Free energy of a mixed-spin Heisenberg cluster on the octahedron

Quantum spins a, c, e of size 3/2 and b, d, f of size 1 have H = ΣJ S·S′ = a·b + a·d + b·c + c·f + d·e + e·f + 2 (a·c + a·e + b·d + b·f + c·e + d·f). With ħ and Boltzmann's constant 1, bound F = −T ln Z at T = 5.

Bounds are rounded outwards (lower ones down, upper ones up), and the gaps between them come from the printed numbers.

There are 4³ × 3³ = 1728 states. With X = S(S + 1) = 15/4 and 2, the means mₙ of Hⁿ over them are m₁ = 0, m₂ = ΣJ²XX′/3 = (6×2×(15/4) + 3×4×(15/4)² + 3×4×2²)/3 = 349/4 and, with eight triangles, abc, abd, ace, ade, bcf, bdf, cef and def, m₃ = (2/3)ΣΠ(JX) − ΣJ³XX′/6 = (2/3)(3×225/4 + 3×30 + 3375/8 + 64) − (957/2)/6 = 1250/3. Exact integer traces give the next ones as 1073803/48, 1742165/6, 1886155087/192, 793635395/4.

Adding angular momenta, b·(a + c) ≥ −4, 2 (a·c + a·e + c·e) ≥ −21/2, d·(a + e) ≥ −4, 2 (b·d + b·f + d·f) ≥ −6 and f·(c + e) ≥ −4, so H ≥ −57/2. Parallel spins give the ceiling 57/2.

Z/1728 is the mean over the spectrum of φ(x) = exp(−(1/5)x), whose derivatives alternate in sign. A Gauss, Radau or Lobatto rule replaces the spectrum by a few weighted nodes with the same first K moments. It fixes none, one or both of those two ends as nodes, and the others are the roots of an orthogonal polynomial. By Hermite's remainder it overestimates Z if it has a node at −57/2, and otherwise underestimates it.
K = 2: Radau gives (349/3598) φ(−57/2) + 0.9030 φ(349/114) ≈ 28.99 + 0.49, so F ≥ −54.193.
   Radau gives 0.9030 φ(−349/114) + (349/3598) φ(57/2) ≈ 1.6657 + 0.0003, so F ≤ −39.825.
K = 3: Lobatto gives 0.044524 φ(−57/2) + 0.8929 φ(−50/87) + 0.06253 φ(57/2) ≈ 13.3068 + 1.0017 + 0.0002, so F ≥ −50.578.
   Gauss, from the roots of 4188x² − 20000x − 365403, gives 0.6238 φ(−7.253) + 0.3762 φ(12.03) ≈ 2.661 + 0.034, so F ≤ −42.230.
K = 4: Radau, from the roots of 432756x² − 4162728x − 31341013, gives 0.014624 φ(−57/2) + 0.7138 φ(−4.966) + 0.2716 φ(14.58) ≈ 4.371 + 1.927 + 0.015, so F ≥ −46.487.
   Radau, from the roots of 295956x² + 682728x − 19405213, gives 0.46452 φ(−9.3326) + 0.5088 φ(7.026) + 0.02669 φ(57/2) ≈ 3.0035 + 0.1248 + 0.0001, so F ≤ −42.976.
K = 5: Lobatto, from the roots of x² − 1.5738x − 67.798, gives 0.006113 φ(−57/2) + 0.55826 φ(−7.4846) + 0.4147 φ(9.058) + 0.02091 φ(57/2) ≈ 1.827 + 2.494 + 0.068 + 7×10⁻⁵, so F ≥ −44.670.
   Gauss, from the roots of x³ − 11.5263x² − 201.356x + 589.000, gives 0.324036 φ(−11.1847) + 0.56992 φ(2.621) + 0.10604 φ(20.09) ≈ 3.0345 + 0.3374 + 0.0019, so F ≤ −43.353.
K = 6: Radau, from the roots of x³ − 17.2386x² − 146.408x + 1002.70, gives 0.0026490 φ(−57/2) + 0.42160 φ(−9.4565) + 0.50115 φ(4.855) + 0.074601 φ(21.84) ≈ 0.7917 + 2.7944 + 0.1898 + 0.0009, so F ≥ −43.918.
   Radau, from the roots of x³ + 0.316562x² − 174.036x − 187.509, gives 0.215381 φ(−12.7834) + 0.55277 φ(−1.0826) + 0.2178 φ(13.55) + 0.01406 φ(57/2) ≈ 2.7769 + 0.6864 + 0.0145 + 5×10⁻⁵, so F ≤ −43.505.

Twenty traces took 1 s. Gaps are relative to −T ln 1728 − F, which is 6.30 at the last row's midpoint, and K = 11 is skipped.
K | F ≥ | F ≤ | gap
6 | −43.918 | −43.505 | 6.6%
7 | −43.648 | −43.547 | 1.6%
8 | −43.592 | −43.564 | 0.44%
9 | −43.5729 | −43.5677 | 0.083%
10 | −43.5702 | −43.5689 | 0.021%
12 | −43.569167 | −43.569126 | 0.00065%
13 | −43.5691381 | −43.5691325 | 8.9×10⁻⁵%
For the lower bound at K = 6, the bond-by-bond floor −99/2 gives −45.691, and the floor −19.75 from a certified diagonalization gives −43.688.

The susceptibility has χT = tr M²e^(−H/T)/Z, with M = ΣSᶻ. The same rules bound that trace, on the spectrum weighted by M², and it is divided by the opposite bound on Z. The mean of M² over all states is ΣX/3 = 23/4, that of M²H is (2/9)ΣJXX′ = 409/12, and higher powers of H give 108443/144, 1760203/144, 165880327/576, 3698298707/576. With K = 12:
T | F ≥ | F ≤ | χT ≥ | χT ≤
20 | −151.103 | −151.102 | 4.335 | 4.336
10 | −78.240 | −78.239 | 3.386 | 3.387
5 | −43.570 | −43.569 | 2.293 | 2.294
5/2 | −28.30 | −28.27 | 1.36 | 1.40
5/4 | −24.46 | −22.29 | 0.12 | 8.72